Four particles on a line with contact forces, of masses 1, 3, 9 and 1

In the 1D continuum (ħ = 1), four particles with masses 1, 3, 9 and 1 have
H = p₁²/2 + p₂²/6 + p₃²/18 + p₄²/2 + δ(x₁₂) − 2δ(x₁₃) − 6δ(x₂₃) − δ(x₂₄) − 3δ(x₃₄).
E is the bottom of the spectrum at zero total momentum, with no exchange symmetry imposed. Here xᵢⱼ = xᵢ − xⱼ.

Final and intermediate bounds are rounded outwards (lower ones down, upper ones up). Percentage gaps come from the printed bounds.

1. Pairs. If the momentum k is conjugate to a separation x, the lowest level of ak² − gδ(x) is −g²/(4a). A sum of such terms is at least the sum of their minima, and repulsions can be dropped. If each particle splits its kinetic energy equally among its attractive pairs, they get a = 14/27, 11/108, 1/3, 29/108, and E ≥ −(4/(14/27) + 36/(11/108) + 1/(1/3) + 9/(29/108))/4 ≥ −99.43.

2. Local energy. The kinks of ψ = exp(−0.15(−5|x₁₂| + 12|x₁₃| + 90|x₂₃| + 5|x₂₄| + 18|x₃₄|)) cancel every δ. With the particles in a given order, ψ decays along each gap at a rate that sums the coefficients across it. Let Q = Σ (change of rate at a particle)²/(its mass). With rates in units of 0.15, Hψ/ψ = −(9/800)Q. Up to symmetry the orders are
1234: rates 7, 107, 23; Q = 7² + 100²/3 + 84²/9 + 23² = 14086/3
1243: rates 7, 107, 120; Q = 7² + 100²/3 + 13² + 120²/9 = 15454/3
1324: rates 7, 103, 23; Q = 7² + 96²/9 + 80²/3 + 23² = 11206/3
1342: rates 7, 103, 90; Q = 7² + 96²/9 + 13² + 90²/3 = 3942
1423: rates 7, 30, 120; Q = 7² + 23² + 90²/3 + 120²/9 = 4878
1432: rates 7, 30, 90; Q = 7² + 23² + 60²/9 + 90²/3 = 3678
2134: rates 90, 107, 23; Q = 90²/3 + 17² + 84²/9 + 23² = 4302
2143: rates 90, 107, 120; Q = 90²/3 + 17² + 13² + 120²/9 = 4758
2314: rates 90, 30, 23; Q = 90²/3 + 60²/9 + 7² + 23² = 3678
2413: rates 90, 103, 120; Q = 90²/3 + 13² + 17² + 120²/9 = 4758
3124: rates 120, 103, 23; Q = 120²/9 + 17² + 80²/3 + 23² = 13654/3
3214: rates 120, 30, 23; Q = 120²/9 + 90²/3 + 7² + 23² = 4878
By Barta's inequality the worst order, 1243, gives E ≥ −(9/800)·(15454/3) ≥ −57.96.

3. The same ψ as a trial state. An order's weight is its relative multiplicity (1 unless marked) over the product of its rates:
Σ weights = 1/17227 + 1/89880 + 1/16583 + 1/64890 + 1/25200 + 1/18900 + 1/221490 + 1/1155600 + 1/62100 + 1/1112400 + 1/284280 + 1/82800 ≤ 0.00027546,
Σ weights·Q = (14086/3)/17227 + (15454/3)/89880 + (11206/3)/16583 + 3942/64890 + 4878/25200 + 3678/18900 + 4302/221490 + 4758/1155600 + 3678/62100 + 4758/1112400 + (13654/3)/284280 + 4878/82800 ≥ 1.1660,
so E ≤ −(9/800)·1.1660/0.00027546 ≤ −47.62.

Result: −57.96 ≤ E ≤ −47.62. Relative to the trial state's total binding, 47.62, the gaps are 109% (equal shares) and 21.7% (local energy). Orders equivalent to 1243 hold 4.0% of ψ², and those equivalent to 1324, with the largest weight, hold 21.9%.

The same argument bounds each pair of fragments. Their largest Q (0 for one without attraction) add up to one of these values, each shown for one split:
234 and 1: 95²/3 + 13² + 108²/9 = 13420/3
134 and 2: 12² + 18² + 30²/9 = 568
124 and 3: 5² + 10²/3 + 5² = 250/3
123 and 4: 7² + 95²/3 + 102²/9 = 12640/3
34 and 12: 18²/9 + 18² = 360
24 and 13: 5²/3 + 5² + 12² + 12²/9 = 580/3
23 and 14: 90²/3 + 90²/9 = 3600
So the break-up threshold is at least −(9/800)·(13420/3) ≥ −50.33, which is too low for −47.62 to prove binding.

Second case. Four particles with masses 1, 9, 1 and 3 have
H = p₁²/2 + p₂²/18 + p₃²/2 + p₄²/6 − 2δ(x₁₂) − δ(x₁₃) − 6δ(x₁₄) − 2δ(x₂₃) − δ(x₃₄).

1. Pairs. If each particle splits its kinetic energy equally among its attractive pairs, they get a = 7/36, 1/3, 1/4, 7/36, 1/4, and E ≥ −(2·4/(7/36) + 1/(1/3) + 36/(1/4) + 1/(1/4))/4 = −1345/28 ≥ −48.04.

2. Local energy. The kinks of ψ = exp(−0.05(36|x₁₂| + 10|x₁₃| + 90|x₁₄| + 36|x₂₃| + 15|x₃₄|)) cancel every δ. With rates in units of 0.05, Hψ/ψ = −(1/800)Q. Up to symmetry the orders are
1234: rates 136, 136, 105; Q = 136² + 31² + 105²/3 = 23132
1243: rates 136, 136, 61; Q = 136² + 75²/3 + 61² = 24092
1324: rates 136, 177, 105; Q = 136² + 41² + 72²/9 + 105²/3 = 24428
1342: rates 136, 177, 72; Q = 136² + 41² + 105²/3 + 72²/9 = 24428
1423: rates 136, 61, 61; Q = 136² + 75²/3 + 61² = 24092
1432: rates 136, 61, 72; Q = 136² + 75²/3 + 11² + 72²/9 = 21068
2134: rates 72, 136, 105; Q = 72²/9 + 64² + 31² + 105²/3 = 9308
2143: rates 72, 136, 61; Q = 72²/9 + 64² + 75²/3 + 61² = 10268
2314: rates 72, 61, 105; Q = 72²/9 + 11² + 44² + 105²/3 = 6308
2413: rates 72, 177, 61; Q = 72²/9 + 105²/3 + 116² + 61² = 21428
3124: rates 61, 177, 105; Q = 61² + 116² + 72²/9 + 105²/3 = 21428
3214: rates 61, 61, 105; Q = 61² + 44² + 105²/3 = 9332
By Barta's inequality a worst order, 1324, gives E ≥ −(1/800)·24428 ≥ −30.54.

3. The same ψ as a trial state.
Σ weights = 1/1942080 + 1/1128256 + 1/2527560 + 1/1733184 + 1/506056 + 1/597312 + 1/1028160 + 1/597312 + 1/461160 + 1/777384 + 1/1133685 + 1/390705 ≤ 0.000015568,
Σ weights·Q = 23132/1942080 + 24092/1128256 + 24428/2527560 + 24428/1733184 + 24092/506056 + 21068/597312 + 9308/1028160 + 10268/597312 + 6308/461160 + 21428/777384 + 21428/1133685 + 9332/390705 ≥ 0.25017,
so E ≤ −(1/800)·0.25017/0.000015568 ≤ −20.08.

Result: −30.54 ≤ E ≤ −20.08. Relative to the trial state's total binding, 20.08, the gaps are 139% (equal shares) and 52.1% (local energy). Orders equivalent to 1324 hold 2.5% of ψ², and those equivalent to 3214, with the largest weight, hold 16.4%.

The same argument bounds each pair of fragments. Their largest Q add up to one of these values, each shown for one split:
234 and 1: 36²/9 + 15²/3 + 51² = 2820
134 and 2: 100² + 5² + 105²/3 = 13700
124 and 3: 126² + 36²/9 + 90²/3 = 18720
123 and 4: 46² + 46² = 4232
34 and 12: 15² + 15²/3 + 36² + 36²/9 = 1740
24 and 13: 10² + 10² = 200
23 and 14: 36²/9 + 36² + 90² + 90²/3 = 12240
So the break-up threshold is at least −(1/800)·18720 = −23.4, which is too low for −20.08 to prove binding.

Third case. Four particles with masses 3, 1, 1 and 9 have
H = p₁²/6 + p₂²/2 + p₃²/2 + p₄²/18 − δ(x₁₂) − δ(x₁₃) − 2δ(x₃₄).

1. Pairs. If each particle splits its kinetic energy equally among its attractive pairs, they get a = 7/12, 1/3, 11/36, and E ≥ −(1/(7/12) + 1/(1/3) + 4/(11/36))/4 = −1371/308 ≥ −4.452.

2. Local energy. The kinks of ψ = exp(−0.15(5|x₁₂| + 5|x₁₃| + 12|x₃₄|)) cancel every δ. With rates in units of 0.15, Hψ/ψ = −(9/800)Q. Up to symmetry the orders are
1234: rates 10, 5, 12; Q = 10²/3 + 5² + 7² + 12²/9 = 370/3
1243: rates 10, 5, 17; Q = 10²/3 + 5² + 12²/9 + 17² = 1090/3
1324: rates 10, 17, 12; Q = 10²/3 + 7² + 5² + 12²/9 = 370/3
1342: rates 10, 17, 5; Q = 10²/3 + 7² + 12²/9 + 5² = 370/3
1423: rates 10, 22, 17; Q = 10²/3 + 12²/9 + 5² + 17² = 1090/3
1432: rates 10, 22, 5; Q = 10²/3 + 12²/9 + 17² + 5² = 1090/3
2134: rates 5, 5, 12; Q = 5² + 7² + 12²/9 = 90
2143: rates 5, 5, 17; Q = 5² + 12²/9 + 17² = 330
2314: rates 5, 22, 12; Q = 5² + 17² + 10²/3 + 12²/9 = 1090/3
2413: rates 5, 17, 17; Q = 5² + 12²/9 + 17² = 330
3124: rates 17, 17, 12; Q = 17² + 5² + 12²/9 = 330
3214: rates 17, 22, 12; Q = 17² + 5² + 10²/3 + 12²/9 = 1090/3
By Barta's inequality a worst order, 1243, gives E ≥ −(9/800)·(1090/3) ≥ −4.088.

3. The same ψ as a trial state.
Σ weights = 1/600 + 1/850 + 1/2040 + 1/850 + 1/3740 + 1/1100 + 1/300 + 1/425 + 1/1320 + 1/1445 + 1/3468 + 1/4488 = 1/75 ≤ 0.013334,
Σ weights·Q = (370/3)/600 + (1090/3)/850 + (370/3)/2040 + (370/3)/850 + (1090/3)/3740 + (1090/3)/1100 + 90/300 + 330/425 + (1090/3)/1320 + 330/1445 + 330/3468 + (1090/3)/4488 = 136/45 ≥ 3.0222,
so E ≤ −(9/800)·3.0222/0.013334 ≤ −2.549.

Result: −4.088 ≤ E ≤ −2.549. Relative to the trial state's total binding, 2.549, the gaps are 74.7% (equal shares) and 60.4% (local energy). Orders equivalent to 1243 hold 8.8% of ψ², and those equivalent to 2134, with the largest weight, hold 25.0%.

The same argument bounds each pair of fragments. Their largest Q add up to one of these values, each shown for one split:
234 and 1: 12² + 12²/9 = 160
134 and 2: 5²/3 + 12²/9 + 17² = 940/3
124 and 3: 5²/3 + 5² = 100/3
123 and 4: 10²/3 + 5² + 5² = 250/3
34 and 12: 12² + 12²/9 + 5²/3 + 5² = 580/3
23 and 14: 0
So the break-up threshold is at least −(9/800)·(940/3) = −3.525, which is too low for −2.549 to prove binding.